Making a bootstrap see the offset charge of a loop of three Josephson junctions

Superconducting islands 1 and 2 and the ground, 0, are joined by the junctions 1–0 (two pairs at a time), 1–2 (area 2, flux phase π) and 2–0 (area 0.5, two pairs at a time). A junction of the default area, 1, has capacitance C and Josephson energy 0.5, in units of e²/2C. A further capacitance 2C joins 1–2. H = 4(n − g)ᵀc⁻¹(n − g) + V, where c is the capacitance matrix in units of C, nⱼ = −i ∂/∂φⱼ counts Cooper pairs, with no cut-off, the offset charges are g = (0.5, 0.25), and
  V = −0.5 cos 2φ₁ + cos(φ₁ − φ₂) − 0.25 cos 2φ₂.
Bound the ground energy E₀.

Bounds, including those on the charging energy, ε and the shift, are rounded outwards (lower ones down, upper ones up). Gaps and percentages come from the printed numbers.

Here c = [5, −4; −4, 4.5], so the charging energy at g = 0 is (36n₁² + 64n₁n₂ + 40n₂²)/13. With the offsets it is (72n₁² + 128n₁n₂ + 80n₂² − 104n₁ − 104n₂ + 39)/26. With uⱼ = exp(iφⱼ), n − g has the same commutators as n, so squares alone can't prove more than the ground energy at g = 0. But charges are integers, which makes each of these products P nonnegative:
  n₁(n₁ − 1), n₂(n₂ − 1), (n₁ + n₂)(n₁ + n₂ − 1), (n₁ − n₂)(n₁ − n₂ − 1)

Subtracting
  1.2(n₁ + n₂)(n₁ + n₂ − 1)
leaves the charging energy (204n₁² + 328n₁n₂ + 244n₂² − 364n₁ − 364n₂ + 195)/130, which is at least 0.1636 for all real n. Its offset can only raise the energy, so E₀ ≥ 0.1636 + min ε, where ε is the local energy of any exp F under (102n₁² + 164n₁n₂ + 122n₂²)/65 + V. Take
  F = 0.08 cos 2φ₁ − 0.59 cos(φ₁ − φ₂) + 0.04 cos 2φ₂
  ∂₁F = −0.16 sin 2φ₁ + 0.59 sin(φ₁ − φ₂)
  ∂₂F = −0.59 sin(φ₁ − φ₂) − 0.08 sin 2φ₂
  ε = (−60695 + 700 cos 2φ₁ + 18880 cos(φ₁ + φ₂) + 148000 cos(φ₁ − φ₂) + 16350 cos 2φ₂ + 6528 cos 4φ₁ − 9440 cos(3φ₁ − φ₂) + 5248 cos(2φ₁ + 2φ₂) + 46967 cos(2φ₁ − 2φ₂) − 9440 cos(φ₁ − 3φ₂) + 1952 cos 4φ₂)/325000
A sum of squares proves ε ≥ −0.57, so E₀ ≥ −0.4064. On the charge states (−1, 0), (−1, 2), (0, 1), (1, 0), (2, −1),
  H = [215/26, −0.125, 0, −0.25, 0; −0.125, 71/26, 0.5, 0, 0; 0, 0.5, 15/26, 0.5, 0; −0.25, 0, 0.5, 7/26, 0.5; 0, 0, 0, 0.5, 47/26],
and the vector (0.03, 0.12, −0.71, 1, −0.25) gives E₀ ≤ −0.215.

Level L imposes ⟨O†O⟩ ≥ 0 on products of up to L of V's exponentials, or up to L − 1 and one charge, and ⟨O†PO⟩ ≥ 0 on products of up to L − 1. The duals are checked exactly. The gap is the distance to the best upper bound, relative to the shift E₀(g) − E₀(0) ≈ 0.183.

L | free moments | lower bound without P | with P | gap | seconds
1 | 21 | −0.51 | −0.37 | 0.76 | 0.04
2 | 113 | −0.4215 | −0.2376 | 0.040 | 0.6

A trial state with all |nⱼ| ≤ 15 gives E₀ ≤ −0.2302. At g = 0, the last bound without P and a similar trial state put E₀(0) in [−0.4215, −0.4135], so the shift lies in [0.1759, 0.1913]. At level 2 the heaviest term with P is about 1.1 O†PO, with P = (n₁ + n₂)(n₁ + n₂ − 1) and O ≈ 1 − 0.1u₁⁻¹u₂, rounded to tenths and without any smaller terms.

kept at level 2 (selected cases) | lower bound | part of the full gain
no P | −0.4215 | 0%
only ⟨P⟩ ≥ 0 | −0.2687 | 83.1%
only single islands' P | −0.3960 | 13.9%
only P = n₁(n₁ − 1) | −0.3960 | 13.9%
only P = n₂(n₂ − 1) | −0.4121 | 5.1%
only P = (n₁ + n₂)(n₁ + n₂ − 1) | −0.2560 | 90.0%
everything | −0.2376 | 100%

The last optimum without P has ⟨n⟩ = g, and its least ⟨P⟩ is ⟨(n₁ + n₂)(n₁ + n₂ − 1)⟩ = −0.18, which no integer charge allows.

As the first offset varies, with the products P shifted to follow it:

g₁ | E₀, from level 2 and a trial state
0 | [−0.254, −0.242]
0.2 | [0.110, 0.125]
0.4 | [−0.0757, −0.0693]
0.6 | [−0.3471, −0.3386]
0.8 | [−0.407, −0.396]